Anisotropic chiral Rabi model with a Stark term: lowest level of a sector

A doublet (σz = ±1, σ₊ = σ₋† = |↑⟩⟨↓|) couples to untruncated oscillators a and b. In units of a's quantum,
H = a†a + 2b†b + σz − 0.25σz a†a + 1.5(aσ₊ + a†σ₋) + (b†σ₊ + bσ₋).
Enclose the lowest energy E among the states that H connects to |0,0,↓⟩ (no quanta in a, none in b).

Bounds are rounded outwards (lower ones down, upper ones up). Gaps, misses and percentage errors come from the printed numbers.

aσ₊ annihilates |0,0,↓⟩, and b†σ₊ and a†σ₋ alternately generate |0,0,↓⟩, |0,1,↑⟩, |1,1,↓⟩, |1,2,↑⟩, |2,2,↓⟩, …. In this chain d(n) = ⟨n|H|n⟩ and β(n) = ⟨n−1|H|n⟩², counting sites from 0.
|j,j,↓⟩: d(2j) = j + 2j − 1 + 0.25j = 3.25j − 1, β(2j) = 2.25j.
|j,j+1,↑⟩: d(2j+1) = j + 2(j+1) + 1 − 0.25j = 2.75j + 3, β(2j+1) = j+1.
Thus d = −1, 3, 2.25, 5.75, 5.5, 8.5, 8.75, 11.25, … and β = 0, 1, 2.25, 2, 4.5, 3, 6.75, 4, ….

For any weight q > 0, a link can lower the energy by at most qψ(n)² + (β/q)ψ(n−1)², by a completed square. So H ≥ diag R, with R(n) = d(n) − q(n) − β(n+1)/q(n+1) and q(0) = 0. The weights q(2j) = 2.5j and q(2j+1) = 2.5(j+1) give
R(2j) = 3.25j − 1 − 2.5j − 0.4 = 0.75j − 1.4,
R(2j+1) = 2.75j + 3 − 2.5(j+1) − 0.9 = 0.25j − 0.4.
So R = −1.4, −0.4, −0.65, −0.15, 0.1, … and E ≥ R(0) = −1.4.

Now keep sites 0 to 4 exact. Beyond site 4, R(n) ≥ R(5) = 0.1 ≥ x = −1.2795, so there the pivots of H − x, eliminated inwards by p(n) = d(n) − x − β(n+1)/p(n+1), are at least q(n). From q(5) = 7.5, rounding down:
p(4): 6.7795 − 3/7.5 → 6.3795
p(3): 7.0295 − 4.5/6.3795 → 6.3241
p(2): 3.5295 − 2/6.3241 → 3.2132
p(1): 4.2795 − 2.25/3.2132 → 3.5792
p(0): 0.2795 − 1/3.5792 → 0.0001
All are positive, so E ≥ −1.2795. The state ψ = (100, −28, 13, −3, 1) has Σψ² = 10963 and Σdψ² = −10000 + 2352 + 380.25 + 51.75 + 5.5 = −7210.5, and the links subtract 2(2800√1 + 364√2.25 + 39√2 + 3√4.5) ≥ 6815, so ⟨H⟩ ≤ (−7210.5 − 6815)/10963 ≤ −1.2793.

The coupling lowers the level by S = d(0) − E ≈ 0.279. Each row is a separate certificate, whose pivots keep more digits than the worked ones.
last site kept | lower (pivots) | upper (chain cut there) | gap/S | time
1 | −1.295 | −1.236 | 0.21 | 2 ms
2 | −1.2808 | −1.2749 | 0.021 | 2 ms
3 | −1.27956 | −1.27890 | 0.0024 | 3 ms
4 | −1.279397 | −1.279364 | 1.2e-4 | 3 ms
5 | −1.2793910 | −1.2793883 | 9.7e-6 | 3 ms
6 | −1.279390303 | −1.279390217 | 3.1e-7 | 3 ms

The bound −1.4 misses by 43% of S, of which 70% is ⟨R⟩ − R(0) and 30% the dropped squares. Uncertified, ⟨a†a⟩ ≈ 0.0165, ⟨b†b⟩ ≈ 0.0885 and ⟨σz⟩ ≈ −0.856.

Second-order perturbation theory about site 0 gives −1 − 1/4 ≈ −1.25000, which is too high by 11% of S. Fourth order adds (1/4²)(1/4 − 2.25/3.25) ≈ −0.02764, and the sum, −1.27764, is too high by 0.63% of S.

With the couplings scaled by λ, new round weights, and the miss and S taken from each row's upper bound:
λ | bound from the least R | E | its miss/S
0.25 | −1.02500 | [−1.01574, −1.01573] | 59%
0.5 | −1.1000 | [−1.0643, −1.0642] | 56%
1.5 | −1.900 | [−1.718, −1.717] | 26%
2 | −2.600 | [−2.475, −2.474] | 8.5%
3 | −5.750 | [−4.985, −4.984] | 19%